Weighted cluster bounds for the extended Hubbard model on the orthogonal-dimer chain at n = 5/8

Spin-½ electrons move on an infinite one-dimensional lattice with sites A, B, C and D in each cell. Each cell's bonds, with the far end's cell offset in brackets, are of three types:
  α (sides): A–B, A–C, B–D, C–D, with t = 1, V = 1
  β (dimers): B–C, with t = 0.5, V = 0.5
  γ (dimers): D–A(1), with t = 0.5, V = 0.5
Each site has three bonds.

  H = Σ_bonds [−t T_ij + V n_i n_j] + Σ_sites U d_i,

with T_ij = Σ_σ (c†_iσ c_jσ + h.c.), n_i = n_i↑ + n_i↓ and d_i = n_i↑ n_i↓. Here U = 10. There are n = 5/8 electrons per site, or 5/2 per cell, and e is the ground-state energy per site. How well do clusters of 2 to 8 sites bound e from below?

Bounds are rounded outwards (lower ones down, upper ones up), and levels are rounded down unless marked “about”. Unless stated otherwise, gaps and percentages come from the printed numbers.

Single bonds. Sharing each site's terms equally among its bonds writes H − μ Σ n_i, with μ = 2, as a sum of two-site operators h.
  α, 4 per cell (1 = A, 2 = B): h = −T_12 + n_1 n_2 + (10/3)(d_1 + d_2) − (2/3)(n_1 + n_2). With N = 0 to 4 electrons the lowest levels are 0, −5/3, 5/6 − (1/6)√193 ≥ −1.4821, 7/3 and 8.
  β, 1 per cell (1 = B, 2 = C): h = −0.5 T_12 + 0.5 n_1 n_2 + (10/3)(d_1 + d_2) − (2/3)(n_1 + n_2). The levels are 0, −7/6, 7/12 − (1/12)√433 ≥ −1.1508, 11/6 and 6.
  γ, 1 per cell (1 = D, 2 = A): the same h as β.
A cell has ⟨Σ n_i⟩ = 2.5, so e ≥ [4 × (−1.6667) − 1.1667 − 1.1667 + 2 × 2.5]/4 ≥ −1.0001.

Upper bounds come from trial states. Uncorrelated sites, filled at random so as to minimize just the on-site terms, have energy 125/256. A Hartree–Fock state in a doubled cell (local spins up to 0.43, a net spin of 0.06 per site, densities that differ by up to 0.48 on equivalent sites) gives e ≤ −0.2041. Matrix-product states of bond dimension 16, 40 and 100 give e ≤ −0.4266, −0.4279 and −0.4283. A gap is the distance from a lower bound to −0.4283, relative to the energy 125/256 + 0.4283 ≈ 0.9166 gained over the uncorrelated sites.

Anderson's clusters. Averaging a ground state over the lattice's symmetries keeps its energy and gives equivalent terms equal means. The equivalent sites are A ~ D and B ~ C. So if a cluster operator h has the same total coefficient, for each type of term, as one cell of H − μ Σ n_i, then 4e − 2.5μ = ⟨h⟩, which is at least the lowest level λ of h over all sectors of particle number and Sᶻ. Each bound has its own best μ, and a cluster's means refer to a mixture of the lowest states of h with the right density. Several clusters (I, II, …) may share h, and then their λ add. In equal sharing, each of them counts once for every symmetric copy that it has per cell. The table gives the lower bound on e when each total is shared equally, and when the shares are optimized. Sites are named by position, so B1 is site B of cell 1.
row | sites | shape | bonds | largest sector | equal weights | optimized | gap | seconds
(a) | A0 B0 C0; B0 D0 A1 | triangle; path | 2α 1β; 1α 1γ | 9 | −0.9225 | −0.7900 | 39% | 0.1
(b) | B0 C0 D0 A1 | triangle, one dangling site | 2α 1β 1γ | 36 | −0.7651 | −0.6932 | 29% | <0.1
(c) | A0 B0 C0 D0 A1 | two triangles, one dangling site | 4α 1β 1γ | 100 | −0.6204 | −0.4753 | 5.1% | 0.2
(d) | A0 B0 C0 D0 A1 B1 | two triangles, two dangling sites | 5α 1β 1γ | 400 | −0.5751 | −0.4725 | 4.8% | 0.6
(e) | D0 A1 B1 C1 D1 A2 | two triangles, two dangling sites | 4α 1β 2γ | 400 | −0.7005 | −0.4621 | 3.7% | 0.4
(f) | A0 B0 C0 D0 A1 B1 C1 | three triangles | 6α 2β 1γ | 1225 | −0.5433 | −0.4601 | 3.5% | 2
(g) | A0 B0 C0 D0 A1 B1 C1 D1 | four triangles | 8α 2β 1γ | 4900 | −0.4678 | −0.4493 | 2.3% | 5
With equal weights (e) loses to some smaller cluster. Optimized, (e) with 6 sites beats every equal-weight row.

Number the sites as listed, from 1. Row (a) has bonds α 12 13, β 23 in I and α 12, γ 23 in II. Its optimized weights, at μ = 0.37, round to
  h on I = −3.02(T_12 + T_13)/2 − 0.5 T_23 + 13.46 d_1 + 16.32(d_2 + d_3)/2 + 3.77(n_1 n_2 + n_1 n_3)/2 + 0.5 n_2 n_3 − 0.93 n_1 − 0.77(n_2 + n_3)/2.
  h on II = −0.98 T_12 − 0.5 T_23 + 5.69 d_2 + 0.85 d_3 + 3.68 d_1 + 0.23 n_1 n_2 + 0.5 n_2 n_3 + 0.07 n_2 + 0.12 n_3 + 0.03 n_1.
With 0, 1, 2, … electrons the lowest levels are about 0.00, −3.043, −3.039, 0.97, 10.89, 22.86, 43.46 on I; 0.00, −1.042, −1.046, −0.17, 1.50, 6.03, 13.58 on II. The proved minima give e ≥ [−3.0431 − 1.0463 + 0.37 × 2.5]/4 = −0.7911. A separate certificate, not shown, has less rounded coefficients, and its own minima over all particle numbers give −0.7900.

Row (d) has bonds α 12 13 24 34 56, β 23, γ 45. Its optimized weights, at μ = 2.53, round to
  h = −1.8(T_12 + T_13)/2 − 2.14(T_24 + T_34)/2 − 0.06 T_56 − 0.5 T_23 − 0.5 T_45 + 6.97 d_1 + 11.26 d_4 + 1.77 d_5 + 19.92(d_2 + d_3)/2 + 0.08 d_6 + 0.96(n_1 n_2 + n_1 n_3)/2 + 2.86(n_2 n_4 + n_3 n_4)/2 + 0.18 n_5 n_6 + 0.5 n_2 n_3 + 0.5 n_4 n_5 − 1.35 n_1 − 3.17 n_4 − 0.54 n_5 − 4.99(n_2 + n_3)/2 − 0.07 n_6.
The levels are about 0.00, −4.86, −7.74, −8.219, −8.213, −8.11, −7.80, −6.34, −4.12, 2.54, 12.68, 24.28, 39.76. The proved minimum gives e ≥ [−8.2190 + 2.53 × 2.5]/4 = −0.4735. A separate certificate with less rounded coefficients gives −0.4725.

Row (e) has bonds α 23 24 35 45, β 34, γ 12 56. Its optimized weights, at μ = 2.4, round to
  h = −4(T_23 + T_24 + T_35 + T_45)/4 − 0.5 T_34 − 0.5(T_12 + T_56)/2 + 1.14(d_1 + d_6)/2 + 18.86(d_2 + d_5)/2 + 20(d_3 + d_4)/2 + 4(n_2 n_3 + n_2 n_4 + n_3 n_5 + n_4 n_5)/4 + 0.5 n_3 n_4 + 0.5(n_1 n_2 + n_5 n_6)/2 − 0.23(n_1 + n_6)/2 − 4.57(n_2 + n_5)/2 − 4.8(n_3 + n_4)/2.
The levels are about 0.00, −4.62, −7.61, −7.851, −7.848, −7.61, −7.03, −6.13, −4.44, 4.14, 14.26, 26.91, 40.80. The proved minimum gives e ≥ [−7.8511 + 2.4 × 2.5]/4 ≥ −0.4628. A separate certificate with less rounded coefficients gives −0.4621.

Row (g) has bonds α 12 13 24 34 56 57 68 78, β 23 67, γ 45. In its certificate, at μ = 2.74, h is the sum over rows of the coefficient times the average of the operators.
operators | equal share | mean at equal shares (uncertified) | optimized coefficient, rounded
T_ij on α bonds, total −4:
  T_12, T_13, T_68, T_78 | 1/2 | 0.89 | −1.81
  T_24, T_34, T_56, T_57 | 1/2 | 0.66 | −2.19
d_i on A and D, total 20:
  d_1, d_8 | 1/2 | 0.02 | 6.98
  d_4, d_5 | 1/2 | 0.02 | 13.02
n_i n_j on α bonds, total 4:
  n_1 n_2, n_1 n_3, n_6 n_8, n_7 n_8 | 1/2 | 0.31 | 0.65
  n_2 n_4, n_3 n_4, n_5 n_6, n_5 n_7 | 1/2 | 0.30 | 3.35
n_i on A and D, total −5.48:
  n_1, n_8 | 1/2 | 0.69 | −1.33
  n_4, n_5 | 1/2 | 0.61 | −4.15
The terms that leave no choice add −0.5(T_23 + T_67)/2 − 0.5 T_45 + 20(d_2 + d_3 + d_6 + d_7)/4 + 0.5(n_2 n_3 + n_6 n_7)/2 + 0.5 n_4 n_5 − 5.48(n_2 + n_3 + n_6 + n_7)/4.
The levels are about 0.00, −3.05, −5.47, −7.02, −8.40, −8.647, −8.638, −8.02, −7.26, −4.06, −0.87, 4.05, 9.16, 14.74, 20.38, 28.62, 38.08. The proved minimum gives e ≥ [−8.6472 + 2.74 × 2.5]/4 = −0.4493. Equal weights let ⟨T_12⟩ exceed ⟨T_24⟩ by 0.23, and the optimum brings both to about 0.79.

Reweighting (g) gains 0.0185, or 47% of its gap at equal weights. By the unrounded bounds of separate runs, reweighting only T_ij gives 37% of that gain, only n_i gives 17%, only n_i n_j gives under 1% and only d_i gives under 1%. Reweighting all but T_ij gives 96%, all but n_i gives 81%, all but n_i n_j gives 92% and all but d_i gives 75%.

The gap 0.0210 of (g) splits among the terms of H by the difference of their uncertified means:
term | coefficient per site | mean in the bound | in the best trial state | part of the gap
T_ij on α bonds | −1 | 0.78739 | 0.78368 | 0.004
T_ij on β bonds | −0.125 | 0.91419 | 0.91094 | 0.0004
T_ij on γ bonds | −0.125 | 0.59866 | 0.46421 | 0.017
d_i on A and D | 5 | 0.01574 | 0.01499 | −0.004
d_i on B and C | 5 | 0.01261 | 0.01257 | −0.0002
n_i n_j on α bonds | 1 | 0.30523 | 0.30616 | 0.001
n_i n_j on β bonds | 0.125 | 0.29787 | 0.29921 | 0.0002
n_i n_j on γ bonds | 0.125 | 0.34419 | 0.36745 | 0.003

Result: −0.4493 ≤ e ≤ −0.4283, a gap of 2.3%. The lower bound comes from row (g), as worked above. The best mean-field energy found, −0.2041, is too high by 0.2242 to 0.2452.